Ground-state bootstrap of a Fermi–Pasta–Ulam–Tsingou chain with fixed ends

On the whole of ℝ², with ħ = 1, H = ½(p_x² + p_y²) + V and
  V = −0.5[x² + (y − x)² + y²] + 0.1[x³ + (y − x)³ − y³] + 0.5[x⁴ + (y − x)⁴ + y⁴].
Bound the ground energy E₀ on both sides.

Bounds, including derived ones, are rounded outwards (lower ones down, upper ones up). Widths and growth factors come from the printed numbers, and keep two significant digits.

Expanded, V = x⁴ − 2x³y + 3x²y² − 2xy³ + y⁴ + 0.3x²y − 0.3xy² − x² + xy − y². The ground state is invariant under (x, y) → (−y, −x). The partial derivatives of V are
  V_x = 4x³ − 6x²y + 6xy² − 2y³ + 0.6xy − 0.3y² − 2x + y
  V_y = −2x³ + 6x²y − 6xy² + 4y³ + 0.3x² − 0.6xy + x − 2y
Stationarity, ⟨[H, O]⟩ = 0, gives
  O = xp_x: ⟨p_x²⟩ = 4⟨x⁴⟩ − 6⟨x³y⟩ + 6⟨x²y²⟩ − 2⟨xy³⟩ + 0.6⟨x²y⟩ − 0.3⟨xy²⟩ − 2⟨x²⟩ + ⟨xy⟩
  O = p_x: 4⟨x³⟩ − 6⟨x²y⟩ + 6⟨xy²⟩ − 2⟨y³⟩ + 0.6⟨xy⟩ − 0.3⟨y²⟩ − 2⟨x⟩ + ⟨y⟩ = 0
So E₀ = ⟨ε⟩, with ε = 3x⁴ − 6x³y + 9x²y² − 6xy³ + 3y⁴ + 0.75x²y − 0.75xy² − 2x² + 2xy − 2y².

Every state has ⟨O†O⟩ ≥ 0, and the ground state also has ⟨O†[H, O]⟩ ≥ 0, as O cannot lower its energy. For O = ∂_x + W, with a polynomial W, these are ⟨P⟩ ≥ 0 and ⟨N⟩ ≥ 0, where
  P = xV_x + W² − W_x, N = ½V_xx − 2WV_x + 0.5|∇W|², and likewise in the other variables.

From below:
  O = ∂_x + 1.1x − 0.3y + 0.1x² + 0.1xy − 0.1y²: P₁ = 4.01x⁴ − 5.98x³y + 5.99x²y² − 2.02xy³ + 0.01y⁴ + 0.22x³ + 0.76x²y − 0.58xy² + 0.06y³ − 0.79x² + 0.34xy + 0.09y² − 0.2x − 0.1y − 1.1
  O = ∂_y − 0.3x + 1.1y + 0.1x² − 0.1xy − 0.1y²: P₂ = 0.01x⁴ − 2.02x³y + 5.99x²y² − 5.98xy³ + 4.01y⁴ − 0.06x³ + 0.58x²y − 0.76xy² − 0.22y³ + 0.09x² + 0.34xy − 0.79y² + 0.1x + 0.2y − 1.1
  ε − 0.5P₁ − 0.5P₂ = 0.99x⁴ − 2x³y + 3.01x²y² − 2xy³ + 0.99y⁴ − 0.08x³ + 0.08x²y − 0.08xy² + 0.08y³ − 1.65x² + 1.66xy − 1.65y² + 0.05x − 0.05y + 1.1
This equals 0.36 + vᵀGv, where the positive pivots of G's Gaussian elimination show that it is a sum of squares:
  v = (y², xy, x², y, x, 1), G = [0.99, −1, 0.961, 0.04, −0.0223, −0.835; −1, 1.088, −1, −0.0177, 0.0177, 0.838; 0.961, −1, 0.99, 0.0223, −0.04, −0.835; 0.04, −0.0177, 0.0223, 0.02, −0.008, −0.025; −0.0223, 0.0177, −0.04, −0.008, 0.02, 0.025; −0.835, 0.838, −0.835, −0.025, 0.025, 0.74], pivots ≈ 0.99, 0.078, 0.046, 0.010, 0.0023, 0.017
Hence E₀ ≥ 0.36.

From above:
  O = ∂_x + 2.7x − 0.3y: N₃ = −21.6x⁴ + 34.8x³y − 36x²y² + 14.4xy³ − 1.2y⁴ − 3.24x²y + 1.98xy² − 0.18y³ + 16.8x² − 12.6xy + 3.6y² + 0.3y + 2.69
  O = ∂_y − 0.3x + 2.7y: N₄ = −1.2x⁴ + 14.4x³y − 36x²y² + 34.8xy³ − 21.6y⁴ + 0.18x³ − 1.98x²y + 3.24xy² + 3.6x² − 12.6xy + 16.8y² − 0.3x + 2.69
  −ε − 0.163N₃ − 0.163N₄ − 0.005V_x + 0.005V_y = 0.7164x⁴ − 2.0196x³y + 2.736x²y² − 2.0196xy³ + 0.7164y⁴ − 0.05934x³ + 0.16086x²y − 0.16086xy² + 0.05934y³ − 1.3237x² + 2.1016xy − 1.3237y² + 0.0639x − 0.0639y − 0.87694
This equals −1.6 + vᵀGv:
  v = (y², xy, x², y, x, 1), G = [0.7164, −1.0098, 0.571, 0.02967, −0.0319, −0.668; −1.0098, 1.594, −1.0098, −0.04853, 0.0485, 1.05; 0.571, −1.0098, 0.7164, 0.03193, −0.02967, −0.668; 0.02967, −0.04853, 0.03193, 0.0123, 0.0008, −0.03195; −0.0319, 0.0485, −0.02967, 0.0008, 0.0123, 0.03195; −0.668, 1.05, −0.668, −0.03195, 0.03195, 0.72306], pivots ≈ 0.72, 0.17, 0.015, 0.011, 0.010, 0.029
Hence E₀ ≤ 1.6.

Give weight 1 to x and y and weight 2 to each momentum. Both conditions, for all O up to a total weight, and stationarity, for products of two such O, form a semidefinite program in the moments. Its least and greatest ⟨H⟩ bound E₀, and its duals are checked exactly. The width between the bounds is relative to the zero-point energy, E₀ − min V ≈ 1.16.

constraints | free moments | lower | upper | width | seconds
⟨V⟩ with position moments only | 8 | −0.2949 | none | — | 0.01
weight 2, without ⟨O†[H, O]⟩ ≥ 0 | 7 | 0.417 | none | — | 0.02
weight 2 (8 operators) | 9 | 0.417 | 1.392 | 0.84 | 0.03
weight 3 (16 operators) | 19 | 0.8553 | 0.965 | 0.095 | 0.05
weight 4 (30 operators) | 29 | 0.862983 | 0.8650 | 0.0017 | 0.2
weight 5 (50 operators) | 47 | 0.86303327 | 0.8630386 | 4.6×10⁻⁶ | 0.6
weight 6 (80 operators) | 64 | 0.86303345 | 0.86303350 | 4.3×10⁻⁸ | 2

Trial states give E₀ ≤ 1.007 (Hartree product) and E₀ ≤ 0.86303346 (44 oscillator states a variable). The bootstrap's upper bound passes the first at weight 3.

With constraints left out at weight 4, each bound's distance from the opposite end of the best interval, [0.86303345, 0.86303346], grows by the factor in brackets:

restriction | lower | upper
momenta appear in no product | 0.844 (×380) | 1.388 (×270)
no product of two momenta | 0.86259 (×8.8) | 0.8655 (×1.3)
⟨O†O⟩ only without momenta | 0.526 (×6700) | 0.953 (×46)
⟨O†[H, O]⟩ ≥ 0 only to weight 3, stationarity kept | 0.8553 (×150) | 0.965 (×52)
⟨O†O⟩ only to weight 3 | 0.8570 (×120) | 0.899 (×18)

The same constraints bound other means. The further columns are uncertified.

mean of | certified at weight 4 | a loose optimum at weight 2, without ⟨O†[H, O]⟩ ≥ 0 | Hartree product state
x | [0.00726, 0.00812] | 0.0080 | 0.019
x² | [0.3777, 0.3792] | 0.48 | 0.30
xy | [0.1290, 0.1301] | 0.13 | −0.00034
x⁴ | [0.3806, 0.3818] | 0.38 | 0.23
p_x² | [0.7850, 0.7862] | 0.56 | 0.87

The covariance of x and y is in [0.1290, 0.1302], so they are correlated. The variance of x is at least 0.377, so the dipole sum rule makes its polarizability at least 4 × 0.377² ≥ 0.568. The harmonic approximation min V + ½Σω, with min V ≈ −0.295 and ω ≈ 0.62, 2.53, gives 1.28, which is provably too high.